Onsager's lower bound for Tb³⁴⁺

Tb³⁴⁺ (gallium-like terbium) has 31 electrons and a fixed nucleus, with H = Σᵢ(−½∇ᵢ² − 65/rᵢ) + W (continuum, nonrelativistic, atomic units), where W sums 1/rᵢⱼ over 465 pairs. Bound its lowest energy E by replacing W with a one-electron potential.

Bounds are rounded outwards (lower ones down, upper ones up). Gaps and percentages come from the printed numbers.

The Hartree–Fock determinant [Ar] 3d¹⁰ 4s² 4p ²P° gives E ≤ −10577. Its repulsion, 2239, is a spherical Hartree energy of 2434 less X = 195 for exchange and self-interaction. Dropping W leaves hydrogenic shells with 2, 8, 18 and 3 electrons, so E ≥ −65²(2/2 + 8/8 + 18/18 + 3/32) ≥ −13072.

Smear each electron into a unit cloud ∝ exp(−|x − xᵢ|²/s²). By Newton's theorem two clouds repel by at most 1/rᵢⱼ, and the 31 clouds minus any screening charge σ have positive Coulomb energy, a square that we drop. If σ is a sum of Gaussians with charges q and radii a,

W ≥ Σᵢu(rᵢ) − D,  u(r) = Σq erf(r/√(a² + s²))/r − 1/(√(2π)s),  D = ΣΣqq′/√(π(a² + a′²)).

The electrons are now independent, so E is at least the sum of the 31 lowest levels of −½∇² − 65/r + u, less D. One Gaussian, with q = 27.5, a = 0.14 and s = 0.049, makes u = 27.5 erf(r/√0.022001)/r − 1/(0.049√(2π)) and D = 27.5²/(0.14√(2π)) ≤ 2155.01. Sturm counts bound the levels from below, per electron: 1s² −1913.65, 2s² −353.91, 2p⁶ −346.99, 3s² −120.90, 3p⁶ −115.13, 3d¹⁰ −101.49, 4s² −65.08, 4p −62.71, so E ≥ −8757.41 − 2155.01 ≥ −10913.

Mean radii run from 0.023 to 0.50, so let each electron take, at each r, the allowed s that makes u largest. Each row refits the parameters (the first four rows start from the later ones), and its gap is measured from −10577.

Gaussians in σ | total charge | allowed widths | E ≥ | gap | gap/X | seconds
1 | 27.5 | 0.049 | −10913 | 336 | 1.72 | 1
4 | 31 | 0.044 | −10866 | 289 | 1.48 | 0.9
4 | 30.95 | 0.028, 0.072 | −10796 | 219 | 1.12 | 1
4 | 30.9 | 0.023, 0.044, 0.088 | −10780 | 203 | 1.04 | 2
1 | 26.8 | all | −10849 | 272 | 1.39 | 0.7
2 | 29.9 | all | −10765 | 188 | 0.964 | 0.9
3 | 30.3 | all | −10760 | 183 | 0.938 | 3
4 | 30.9 | all | −10759 | 182 | 0.933 | 4

Of the first row's gap, more Gaussians alone remove 14%, free widths alone 19%, and both 46%.

With the single width 0.044, (q, a) = (1.1, 0.046), (6, 0.069), (18.6, 0.18), (5.3, 0.37) gives D ≤ 2266.33 and, per electron, the lower bounds 1s² −1894.57, 2s² −349.02, 2p⁶ −339.40, 3s² −117.06, 3p⁶ −111.50, 3d¹⁰ −99.36, 4s² −60.35, 4p −57.97, so E ≥ −8598.97 − 2266.33 ≥ −10866.

The last row's (q, a) = (1.7, 0.023), (6, 0.065), (17.3, 0.18), (5.9, 0.38) gives D ≤ 2340.04 (the unrounded sum of self-energies near 50.1, 221, 663, 36.5 and cross terms near 167, 183, 29.7, 612, 104, 274). At a few radii, with one term for each Gaussian and the smeared electron's self-energy last, adding the terms as rounded:

r | best s | u(r) | screened charge 65 − ru
0.01 | 0.016 | 66 + 100 + 108 + 18 − 25 = 267 | 62.3
0.02 | 0.018 | 57 + 98 + 107 + 17 − 22 = 257 | 59.9
0.05 | 0.027 | 32.4 + 82.2 + 104.6 + 17.4 − 14.8 = 221.8 | 53.9
0.1 | 0.042 | 16.9 + 55.9 + 96.2 + 17.0 − 9.5 = 176.5 | 47.4
0.2 | 0.071 | 8.5 + 29.9 + 74.1 + 15.8 − 5.6 = 122.7 | 40.5
0.5 | 0.19 | 3.40 + 11.99 + 34.36 + 10.67 − 2.10 = 58.32 | 35.8
1 | 0.44 | 1.70 + 5.99 + 17.25 + 5.81 − 0.91 = 29.84 | 35.2

Its lowest levels, beside those of the bare nucleus:

subshell | electrons | −65²/2n² | level ≥ | running sum
1s | 2 | −2113 | −1860.01 | −3720.02
2s | 2 | −528 | −343.86 | −4407.74
2p | 6 | −528 | −331.43 | −6396.32
3s | 2 | −235 | −114.27 | −6624.86
3p | 6 | −235 | −108.62 | −7276.58
3d | 10 | −235 | −98.00 | −8256.58
4s | 2 | −132 | −54.65 | −8365.88
4p | 1 | −132 | −52.23 | −8418.11

So E ≥ −8418.11 − 2340.04 ≥ −10759, and the gap of 182 is 1.7% of the upper bound's size and 8.1% of the repulsion. Deleting each Gaussian in turn, without refitting, costs 47, 249, 710 and 37.

Evaluating each step in the determinant splits the gap (uncertified):

source | first row | last row
smearing | 162.5 | 80.5
square: clouds about their spherical mean | 124.5 | 98.9
square: that mean minus σ | 42.2 | 0.2
the rest: orbital relaxation, mesh and rounding | 6.8 | 2.4

The hole energy, u minus the potential of σ, stands in for exchange. Per electron:

orbital | ⟨r⟩ | s there | exchange | hole energy | ratio
1s | 0.023 | 0.018 | −22.6 | −34.2 | 1.5
2s | 0.099 | 0.042 | −9.07 | −15.8 | 1.7
2p | 0.084 | 0.037 | −8.97 | −17.6 | 2.0
3s | 0.25 | 0.087 | −4.34 | −7.81 | 1.8
3p | 0.24 | 0.083 | −4.16 | −8.24 | 2.0
3d | 0.21 | 0.074 | −3.96 | −8.68 | 2.2
4s | 0.50 | 0.19 | −1.43 | −3.66 | 2.6
4p | 0.50 | 0.19 | −1.51 | −3.74 | 2.5

Summed over the determinant's electrons, hole energies overshoot exchange by 23, 65, 79 and 6.7 in shells n = 1, 2, 3 and 4. The gap is 3.6 times the 4p orbital's binding energy, 50.8, far too coarse for ionization energies.